The one-dimensional soft-Coulomb model of [Li–H–H]³⁺

Two electrons on a continuous line repel by w(r) = 1/√(r² + 1), in atomic units. Fixed nuclei of charges 3, 1 and 1 at x = −4, 0 and 4 attract each with v(x) = −3/√((x + 4)² + 1) − 1/√(x² + 1) − 1/√((x − 4)² + 1). E is the lowest singlet, and E′ the lowest triplet. Nuclear repulsion is not included.

Bounds, including those on v, orbital energies and Onsager's cost, are rounded outwards (lower ones down, upper ones up). Gaps and the percentage recovered come from the printed numbers.

Cutting the line at ±11 with Neumann conditions can only lower E, and v ≥ −0.582 outside. With one or two electrons out there, their repulsion dropped and the rest bounded as below, the energy is at least −2.714 − 0.582 = −3.296 or −2 × 0.582 = −1.164. So a lower bound for |x| < 11 holds on the whole line, up to −3.296.

At the nuclei, v(−4) = −3 − 1/√17 − 1/√65 = −3.367, v(0) = −3/√17 − 1 − 1/√17 = −1.970 and v(4) = −3/√65 − 1/√17 − 1 = −1.615. Inside the cuts, orbitals 1 to 5 have energies of at least −2.714, −1.842, −1.595, −1.340, −1.172. Dropping w gives E ≥ −2 × 2.714 = −5.428.

Onsager: w is positive definite, so the two electrons with countercharges 1.5, 0.2 and 0 at −4, 0 and 4 have energy ≥ 0, self-terms included. In place of their repulsion, v becomes −1.5/√((x + 4)² + 1) − 0.8/√(x² + 1) − 1/√((x − 4)² + 1), at a cost of ½(2 + 1.5² + 0.2² + 0²)w(0) + 0.3w(4) ≤ 2.218. The new levels inside the cuts give E ≥ −2 × 1.413 − 2.218 = −5.044, recovering 50% of w's effect (about 0.768).

A preliminary trial state gives E ≤ −4.65. Bazley's inequality w ≥ P[P(w + c)⁻¹P]⁻¹P − c holds for any projection P and shift c > 0. If P keeps the orbital products with energy under the cutoff −4.65 + c, all others stay at or above −4.65, and a finite matrix gives the bound. For the orbitals (1,1) alone, ⟨w⟩ ≈ 0.789 would become 1/0.9502 − 0.3 ≈ 0.752 at c = 0.3. The cutoff −4.35 keeps (1,1) and (1,2), where 1/(w + 0.3) ≈ [[0.950, −0.046], [−0.046, 1.248]]. From unrounded entries and orbital energies, H becomes [[−4.674, 0.039], [0.039, −4.053]], which gives −4.677. The best trial state's main configurations in the first eight orbitals have these uncertified weights.
orbitals | energy | in that matrix's lowest state | in the best trial state
(1,1) | −2 × 2.714 = −5.428 | 0.9961 | 0.9823
(1,2) | −2.714 − 1.842 = −4.556 | 0.0039 | 0.0045
(1,5) | −2.714 − 1.172 = −3.886 | left out | 0.0034
(1,3) | −2.714 − 1.595 = −4.309 | left out | 0.0030
(2,2) | −2 × 1.842 = −3.684 | left out | 0.0023
(1,4) | −2.714 − 1.340 = −4.054 | left out | 0.0016
(2,3) | −1.842 − 1.595 = −3.437 | left out | 0.0012
all others | – | under 0.0005 | 0.0017

Rayleigh–Ritz with walls at ±11 gives upper bounds, and gaps are relative to w's effect, 0.768.
c | cutoff | Neumann states | lower | upper | gap | time
0.3 | −4.35 | 2 | −4.677 | −4.641 | 4.7% | 50 ms
1 | −3.65 | 6 | −4.6632 | −4.6538 | 1.2% | 50 ms
2 | −2.65 | 21 | −4.6607 | −4.6585 | 0.29% | 50 ms
3 | −1.65 | 51 | −4.66023 | −4.65945 | 0.10% | 70 ms
5 | 0.35 | 132 | −4.66005 | −4.65986 | 0.025% | 80 ms
10 | 5.35 | 336 | −4.660001 | −4.659987 | 0.0018% | 0.21 s
Neumann cuts at ±5 give −4.961 inside but only −5.312 outside, and walls there give −4.245. Neumann cuts at ±7 give −4.663 inside and −3.896 outside, and walls there give −4.657. Altogether −4.660001 ≤ E ≤ −4.659987.

The same method encloses the other state.
state | bound without w (inside the cuts) | main orbitals and weight | lower | upper | minus E
lowest triplet | −4.556 | (1,2), 77% | −4.1735392 | −4.1735364 | [0.4864478, 0.4864646]

Moving the three nuclei gives:
spacings | nuclear repulsion | that plus E | E′ − E
3, 3 | 4w(3) + 3w(6) = 1.7581 | [−3.17814, −3.17813] | [0.42628, 0.42630]
3.5, 3.5 | 4w(3.5) + 3w(7) = 1.5231 | [−3.25380, −3.25379] | [0.45138, 0.45140]
4, 4 | 4w(4) + 3w(8) = 1.3422467 | [−3.317755, −3.317740] | [0.4864478, 0.4864646]
4.5, 4.5 | 4w(4.5) + 3w(9) = 1.1990 | [−3.37220, −3.37218] | [0.52415, 0.52417]
5.5, 5.5 | 4w(5.5) + 3w(11) = 0.9871 | [−3.45798, −3.45796] | [0.59273, 0.59276]
The total falls at each step outwards.